Bottom of the lowest band, from local energies, in a centred rectangular lattice with plane group cm

A particle in the infinite continuum has H = −∇² + V, where

V = −0.4 C₁ − 0.4 C₂
C₁ = cos x cos y
C₂ = sin 2y

The coordinates are the phases bᵢ·r of the conventional cell's reciprocal basis, so ∇² = ∂x² + 0.5∂y², with energies in units of ħ²b₁²/2m. Reciprocal vectors G = (h, j) have integer entries with h + j even, and |G|² = h² + 0.5j². Bound the least energy E₀, which is measured from V's mean.

Bounds and percentage ranges are rounded outwards (lower limits down, upper ones up). Percentages come from the printed numbers.

Term by term V ≥ −(0.4×1 + 0.4×1) = −0.8, and subdividing the cell proves V ≥ v = −0.705. To improve on E₀ ≥ −0.705, write H = (∇ + ∇S)†·(∇ + ∇S) + ε, with S real and periodic. Here ε = V + ∇²S − |∇S|² is the local energy of exp(−S). The first term is nonnegative and annihilates exp(−S), so min ε ≤ E₀ ≤ max ε (Barta).

Build S from C₁ and C₂. Each symmetrized wave C below has −∇²C = tC, so its coefficient in ∇Cᵢ·∇Cⱼ is that in CᵢCⱼ times (tᵢ + tⱼ − t)/2.

wave | t | size at most
C₁ | 1.5 | 1
C₂ | 2 | 1
C₃ = cos x sin y | 1.5 | 1
C₄ = cos 2y | 2 | 1
C₅ = cos 2x | 4 | 1
C₆ = cos x sin 3y | 5.5 | 1
C₇ = cos 2x cos 2y | 6 | 1
C₈ = cos 4y | 8 | 1

C₁² = 1/4 + (1/4) C₄ + (1/4) C₅ + (1/4) C₇, so |∇C₁|² = 3/8 + (1/8) C₄ − (1/8) C₅ − (3/8) C₇
C₁C₂ = (1/2) C₃ + (1/2) C₆, so ∇C₁·∇C₂ = (1/2) C₃ − (1/2) C₆
C₂² = 1/2 − (1/2) C₈, so |∇C₂|² = 1 + C₈

For S = s₁C₁ + s₂C₂, ε has mean −0.375 s₁² − s₂², and its terms include C₁ times −0.4 − 1.5 s₁ and C₂ times −0.4 − 2 s₂.

The coefficients −4/15 and −0.2 would make ∇²S cancel V. Tuned for a term-by-term estimate, S = −0.26 C₁ − 0.2 C₂ gives
ε = −0.06535 − 0.01 C₁ − 0.052 C₃ − 0.00845 C₄ + 0.00845 C₅ + 0.052 C₆ + 0.02535 C₇ − 0.04 C₈.
The waves add up to at most 0.19625 in size, so E₀ ≥ −0.2616.

Tuned for the true minimum, S = −0.2 C₁ − 0.18 C₂ gives
ε = −0.0474 − 0.1 C₁ − 0.04 C₂ − 0.036 C₃ − 0.005 C₄ + 0.005 C₅ + 0.036 C₆ + 0.015 C₇ − 0.0324 C₈.
At (0, 0), ε ≈ −0.1648, and subdivision proves −0.1747 ≤ ε ≤ 0.120 everywhere.

Since min ε is concave in S, it can be maximized numerically, and then proved by subdivision. The listed waves join S in order of their terms' sizes in the last ε above. The shortfall is measured from the upper end of −0.06635 ≤ E₀ ≤ −0.06634, which Ritz's method and a Schur complement give in 485 fully symmetric functions (the ground state is positive, so it has that symmetry).

waves in S | rounded coefficients of C₁, C₂ | E₀ ≥ | relative shortfall | time
C₁ and C₂ | −0.19, −0.18 | −0.1734 | 161% | 41 ms
+ C₃, C₆ | −0.25, −0.18 | −0.1329 | 100% | 71 ms
+ C₄, C₅, C₇, C₈ | −0.26, −0.20 | −0.0784 | 18% | 74 ms
+ 8 more from the previous row's ε | −0.26, −0.20 | −0.0724 | 9.1% | 95 ms
+ 16 more from the previous row's ε | −0.26, −0.20 | −0.0707 | 6.6% | 0.2 s

The dual of the first row minimizes the energy over densities subject only to the uncertainty relation ⟨−∇²⟩ ≥ (9/16) ⟨C₁⟩²/⟨3/8 + (1/8) C₄ − (1/8) C₅ − (3/8) C₇⟩ and those for other mixtures of C₁ and C₂. These means are uncertified:

mean of | relaxed density | ground state
C₁ | 0.30 | 0.13
C₂ | 0.43 | 0.20
−∇² | 0.12 | 0.066

Second-order perturbation theory gives −0.4²×(1/4)/1.5 − 0.4²×(1/2)/2 ≈ −0.066667, which is provably too low, by 0.47% to 0.50% of |E₀|.